Bazley's bounds for two particles on a sphere, with Lorentzian repulsion

Two spin-½ fermions on the surface of a sphere in ℝ³ have H = −½(∇₁² + ∇₂²) + V, with V = 30/(1 + r²) along the chord r, for unit radius. E is the lowest level of symmetry ³D°, whose states are functions of r times (x₁y₂ − x₂y₁)(z₁ + z₂) + (x₁z₂ − x₂z₁)(y₁ + y₂).

Bounds are rounded outwards (lower ones down, upper ones up). Gaps come from the printed numbers.

Write the state as f(r) times the free state with orbital momenta 1 and 2. On f, H = 4 + K + V, and means ⟨…⟩ have the weight r³(4 − r²)² on [0, 2]. Here Krᵏ = ¼k(k + 8) rᵏ − k(k + 2) rᵏ⁻², so Kr² = −8 + 5r² and Kr⁴ = −24r² + 12r⁴. ⟨Krᵏ⟩ = 0 gives ⟨r²⟩ = 8/5, ⟨r⁴⟩ = 16/5, ⟨r⁶⟩ = 256/35, ⟨r⁸⟩ = 128/7 and ⟨r¹⁰⟩ = 1024/21.

K has eigenfunctions f₀ = 1, f₁ = 1 − (5/8)r² and f₂ = 1 − (3/2)r² + (7/16)r⁴, at 0, 5 and 12, and ⟨f₁²⟩ = ⟨1 − (5/4)r² + (25/64)r⁴⟩ = 1 − 2 + 5/4 = 1/4 and ⟨f₂²⟩ = ⟨1 − 3r² + (25/8)r⁴ − (21/16)r⁶ + (49/256)r⁸⟩ = 1 − 24/5 + 10 − 48/5 + 7/2 = 1/10. If P projects on the first n, Schwarz's inequality gives Bazley's V ≥ P(PV⁻¹P)⁻¹P. K plus this smaller operator is an n × n matrix with all other levels untouched, so its levels are lower bounds. V⁻¹ = (1 + r²)/30 needs
⟨f₀|1 + r²|f₀⟩ = ⟨1 + r²⟩ = 1 + 8/5 = 13/5
⟨f₀|1 + r²|f₁⟩ = ⟨1 + (3/8)r² − (5/8)r⁴⟩ = 1 + 3/5 − 2 = −2/5
⟨f₁|1 + r²|f₁⟩ = ⟨1 − (1/4)r² − (55/64)r⁴ + (25/64)r⁶⟩ = 1 − 2/5 − 11/4 + 20/7 = 99/140
⟨f₀|1 + r²|f₂⟩ = ⟨1 − (1/2)r² − (17/16)r⁴ + (7/16)r⁶⟩ = 1 − 4/5 − 17/5 + 16/5 = 0
⟨f₁|1 + r²|f₂⟩ = ⟨1 − (9/8)r² − (3/4)r⁴ + (141/128)r⁶ − (35/128)r⁸⟩ = 1 − 9/5 − 12/5 + 282/35 − 5 = −1/7
⟨f₂|1 + r²|f₂⟩ = ⟨1 − 2r² + (1/8)r⁴ + (29/16)r⁶ − (287/256)r⁸ + (49/256)r¹⁰⟩ = 61/210.
Normalized, V⁻¹ ≈ [[0.08667, −0.02667, 0], [−0.02667, 0.09429, −0.03012], [0, −0.03012, 0.09683]], which is inverted before rounding.
n = 1 gives the level 30/(13/5) ≈ 11.538, but f₁ stays at 5, so only E − 4 ≥ 5.
For n = 2, inverting and adding K gives [[12.6383, 3.5745], [3.5745, 16.6170]], with lowest eigenvalue 14.62765 − √(1.98935² + 3.5745²) ≈ 10.537 < 12, so E − 4 ≥ 10.536.
For n = 3, inverting and adding K gives [[12.7726, 4.0110, 1.2476], [4.0110, 18.0356, 4.0546], [1.2476, 4.0546, 23.5890]], with lowest eigenvalue 10.546 < 21, so E − 4 ≥ 10.545.

Rayleigh–Ritz in the same functions gives upper bounds. Here are the bounds on E − 4, with gaps relative to V's shift of this level, about 10.5.
n | lower | upper | gap
1 | 5.000 | 12.794 | 74%
2 | 10.536 | 10.616 | 0.76%
4 | 10.5459961 | 10.5460000 | 3.7×10⁻⁵%
8 | 10.54599851766 | 10.54599851781 | 1.4×10⁻⁹%
Altogether 14.54599851766 ≤ E ≤ 14.54599851781.